Casimir bounds for spins 3/2 on a polyhedron of 20 triangles and 2 pentagons

All 15 sites have spin s = 3/2. H = Σ J Sᵢ·Sⱼ over 35 bonds:
J = 1 on the path 1–2–…–15, 1–5, 1–13, 1–14, 2–11, 2–13, 3–9, 3–11, 4–6, 4–9, 5–14, 6–8, 6–9, 6–14, 7–14, 7–15, 8–10, 9–11, 10–12, 11–13, 12–15, 13–15
Bound E₀, the lowest of its 1.1×10⁹ energies, by splitting H into solvable pieces.

Bounds are rounded outwards (lower ones down, upper ones up). Gaps, the slack and its shares come from the printed numbers.

If H is a sum of pieces, E₀ is at least the sum of their lowest eigenvalues. S(A) sums the spins on the sites A, so S(A)² = Σ s(s+1) + 2Σ Sᵢ·Sⱼ. Two such spins of sizes a and b, coupled to c (written a ⊗ b → c), have S(A)·S(B) = [c(c+1) − a(a+1) − b(b+1)]/2. Images are under the 20 symmetries generated by (2 5)(3 4)(6 11)(7 12)(8 10)(13 14), (1 2 3 4 5)(6 14 13 11 9)(7 15 12 10 8) and (1 7)(2 8)(3 10)(4 12)(5 15)(6 13)(9 11).

Minimizing each bond, E₀ ≥ −35×(3/2)×(3/2 + 1) = −131.25. That would need S₆·S(4,5,7,8,9,14) = −6×3.75 = −22.5, below its minimum −15.

A star is a site with some of its neighbours. A linear program shares the couplings among stars:
  0.5 S₆·S(4,5,7,8,9,14) ≥ −0.5×(3/2)×(9 + 1) = −7.5 [5 images]
  0.5 S₁·S(2,5,13,14) ≥ −0.5×(3/2)×(6 + 1) = −5.25 [10 images]
Pairs in several pieces get their full J: 2×0.5 = 1 on 1–2, 1–13, 6–9 (and pairs equivalent by symmetry). So E₀ ≥ −5×7.5 − 10×5.25 = −90. No weights do better: ⟨Sᵢ·Sⱼ⟩ = −3 on 1–2, 6–9; −2.25 on 1–13 (and images) obeys all such inequalities at this energy. But it makes S(1,2,13)² = 11.25 + 2×(−3 − 2×2.25) = −3.75, below its minimum 0.75.

Adding triangles:
  0.5 S(1,2,13)² ≥ 0.5×(1/2)×(3/2) = 0.375 [10 images]
  0.5 S₆·S(9,14) ≥ −0.5×(3/2)×(3 + 1) = −3; likewise S₉·S(6,11), S₁₁·S(9,13), S₁₃·S(11,14) and S₁₄·S(6,13)
Pairs in several pieces get their full J: 2×0.5 = 1 on 6–9 (and pairs equivalent by symmetry). Subtract the squares' s(s+1) terms, 15×3.75 = 56.25. So E₀ ≥ 10×0.375 − 5×3 − 56.25 = −67.5. Bicliques such as S(1,6)·S(5,14) gain nothing.

S(A)², S(B)² and S(A)·S(B) commute, so mixed pieces are solvable too, bonded or not:
  0.316 S₆·S(4,5,7,8,9,14) + 0.048 S(4,5,7,8,9,14)² is least at 3/2 ⊗ 4 → 5/2: 0.316×(−7.5) + 0.048×20 = −1.41 [5 images]
  −0.024 S₁·S(3,4,6,14,15) + 0.006 S(3,4,6,14,15)² is least at 3/2 ⊗ 5/2 → 4: −0.024×3.75 + 0.006×8.75 = −0.0375 [20 images]
  −0.012 S(1,2,11)·S(4,6,14) + 0.006 S(1,2,11)² + 0.004 S(4,6,14)² is least at 9/2 ⊗ 9/2 → 9: −0.012×20.25 + 0.006×24.75 + 0.004×24.75 = 0.0045 [20 images]
  0.38 S₁·S(2,5,13,14) + 0.072 S(2,5,13,14)² is least at 3/2 ⊗ 3 → 3/2: 0.38×(−6) + 0.072×12 = −1.416 [10 images]
  −0.024 S(1,2)·S(7,14,15) + 0.004 S(1,2)² + 0.02 S(7,14,15)² is least at 1 ⊗ 1/2 → 3/2: −0.024×0.5 + 0.004×2 + 0.02×0.75 = 0.011 [20 images]
  −0.212 S₁·S₆ ≥ −0.212×(3/2)×(3/2) = −0.477 [20 images]
Pairs in several pieces get their full J: 2×0.38 + 0.096 + 2×0.04 + 4×0.012 + 2×0.008 = 1 on 1–2; 0.144 − 4×0.012 − 4×0.024 = 0 on 1–3; 0.144 + 0.096 + 4×0.012 + 0.008 − 3×0.012 − 2×0.024 − 0.212 = 0 on 1–6; 0.096 − 4×0.024 = 0 on 1–7; 4×0.012 − 2×0.024 = 0 on 1–8; 2×0.012 − 2×0.012 = 0 on 1–9; 0.38 + 0.316 + 0.144 + 0.096 + 2×0.04 + 3×0.012 + 0.008 − 0.012 − 2×0.024 = 1 on 1–13; 2×0.096 − 8×0.024 = 0 on 1–15; 2×0.316 + 2×0.144 + 4×0.012 + 4×0.008 = 1 on 6–9; 0.096 − 8×0.012 = 0 on 6–11 (and pairs equivalent by symmetry). Subtract the squares' s(s+1) terms, 6.88×3.75 = 25.8. So E₀ ≥ −5×1.41 − 20×0.0375 + 20×0.0045 − 10×1.416 + 20×0.011 − 20×0.477 − 25.8 = −56.99.

Any state's mean energy bounds E₀ from above. A collinear state with 3, 5, 6, 7, 10, 13 down frustrates 1–2, 1–14, 2–11, 4–9, 5–6, 6–7, 8–9, 9–11, 11–12, 12–15, 14–15 and gives −24×2.25 + 11×2.25 = −29.25. In a coupled state Sᵢ acts as gᵢS(A) (projection theorem), with g = 1 at first. Joining A to B adds the energy K times the product S(A)·S(B), where K = Σ J gᵢgⱼ over the bonds between them:
  Align S(1,11,15) to 9/2: g = 1/3.
  Align S(2,12) to 3: g = 1/2.
  Align S(3,5) to 3: g = 1/2.
  Align S(7,10) to 3: g = 1/2.
  Align S(9,14) to 3: g = 1/2.
  S₆ with S(9,14), 3/2 ⊗ 3 → 3/2: product (3.75 − 3.75 − 12)/2 = −6, K = 2×1×(1/2) = 1, energy −6; g scales by (3.75 − 6)/3.75 = −3/5 and 8/5.
  S(2,12) with S(6,9,14), 3 ⊗ 3/2 → 9/2: product (24.75 − 12 − 3.75)/2 = 4.5, K = 0, energy 0; g scales by (12 + 4.5)/24.75 = 2/3 and 1/3.
  S(3,5) with S₄, 3 ⊗ 3/2 → 3/2: product (3.75 − 12 − 3.75)/2 = −6, K = 2×1×(1/2) = 1, energy −6; g scales by (12 − 6)/3.75 = 8/5 and −3/5.
  S(7,10) with S₈, 3 ⊗ 3/2 → 3/2: product (3.75 − 12 − 3.75)/2 = −6, K = 2×1×(1/2) = 1, energy −6; g scales by (12 − 6)/3.75 = 8/5 and −3/5.
  S(3,4,5) with S₁₃, 3/2 ⊗ 3/2 → 3: product (12 − 3.75 − 3.75)/2 = 2.25, K = 0, energy 0; g scales by 1/2 and 1/2.
  S(3,4,5,13) with S(7,8,10), 3 ⊗ 3/2 → 9/2: product (24.75 − 12 − 3.75)/2 = 4.5, K = 0, energy 0; g scales by (12 + 4.5)/24.75 = 2/3 and 1/3.
  S(2,6,9,12,14) with S(3,4,5,7,8,10,13), 9/2 ⊗ 9/2 → 5: product (30 − 24.75 − 24.75)/2 = −9.75, K = 3×1×(4/15)×(1/3) + 2×1×(1/3)×(1/3) + 2×1×(−1/5)×(−1/5) + 4×1×(−1/5)×(4/15) + 4×1×(4/15)×(4/15) = 0.64, energy −6.24; g scales by 1/2 and 1/2.
  S(1,11,15) with S(2…10,12,13,14), 9/2 ⊗ 5 → 1/2: product (0.75 − 24.75 − 30)/2 = −27, K = 7×1×(1/6)×(1/3) + 7×1×(2/15)×(1/3) = 0.7, energy −18.9.
So E₀ ≤ −3×6 − 6.24 − 18.9 = −43.14, with S = 1/2.

method | certified E₀ | relative gap to −49.961
35 bonds | ≥ −131.250 | 163%
+ 395 stars | ≥ −90.000 | 80%
+ 20 triangles | ≥ −67.500 | 35%
+ 25 bicliques | ≥ −67.500 | 35%
95 pieces as above | ≥ −56.990 | 14%
best mixed pieces found on pairs, ≤ 6 connected sites, stars or bicliques (0.1 s) | ≥ −56.567 | 13%
SDP, ⟨O†O⟩ ≥ 0 for O linear in the spins (10 moments, <0.1 s) | ≥ −68.684 | 37%
SDP, O quadratic (339 moments, 0.4 s) | ≥ −51.643 | 3.4%
collinear | ≤ −29.250 | 41%
coupled | ≤ −43.140 | 14%
matrix-product state (80 multiplets kept, S = 1/2, 4 s) | ≤ −49.961 | 0

Uncertified ⟨Sᵢ·Sⱼ⟩, averaged over images, in the matrix-product state (coupled state in brackets): −2.25 (−1.91) on 1–2, −0.86 (−0.72) on 1–13, −2.06 (−1.91) on 6–9. The last split's slack, −49.961 + 56.99 = 7.029, divides among its pieces by how far their means in that state (from unrounded correlations) exceed their minima:
piece | mean | minimum | share with images
−0.212 S₁·S₆ | −0.35 | −0.477 | 36%
0.38 S₁·S(2,5,13,14) + 0.072 S(2,5,13,14)² | −1.257 | −1.416 | 23%
−0.024 S(1,2)·S(7,14,15) + 0.004 S(1,2)² + 0.02 S(7,14,15)² | 0.074 | 0.011 | 18%
−0.024 S₁·S(3,4,6,14,15) + 0.006 S(3,4,6,14,15)² | −0.006 | −0.0375 | 9%
0.316 S₆·S(4,5,7,8,9,14) + 0.048 S(4,5,7,8,9,14)² | −1.305 | −1.41 | 7%
−0.012 S(1,2,11)·S(4,6,14) + 0.006 S(1,2,11)² + 0.004 S(4,6,14)² | 0.030 | 0.0045 | 7%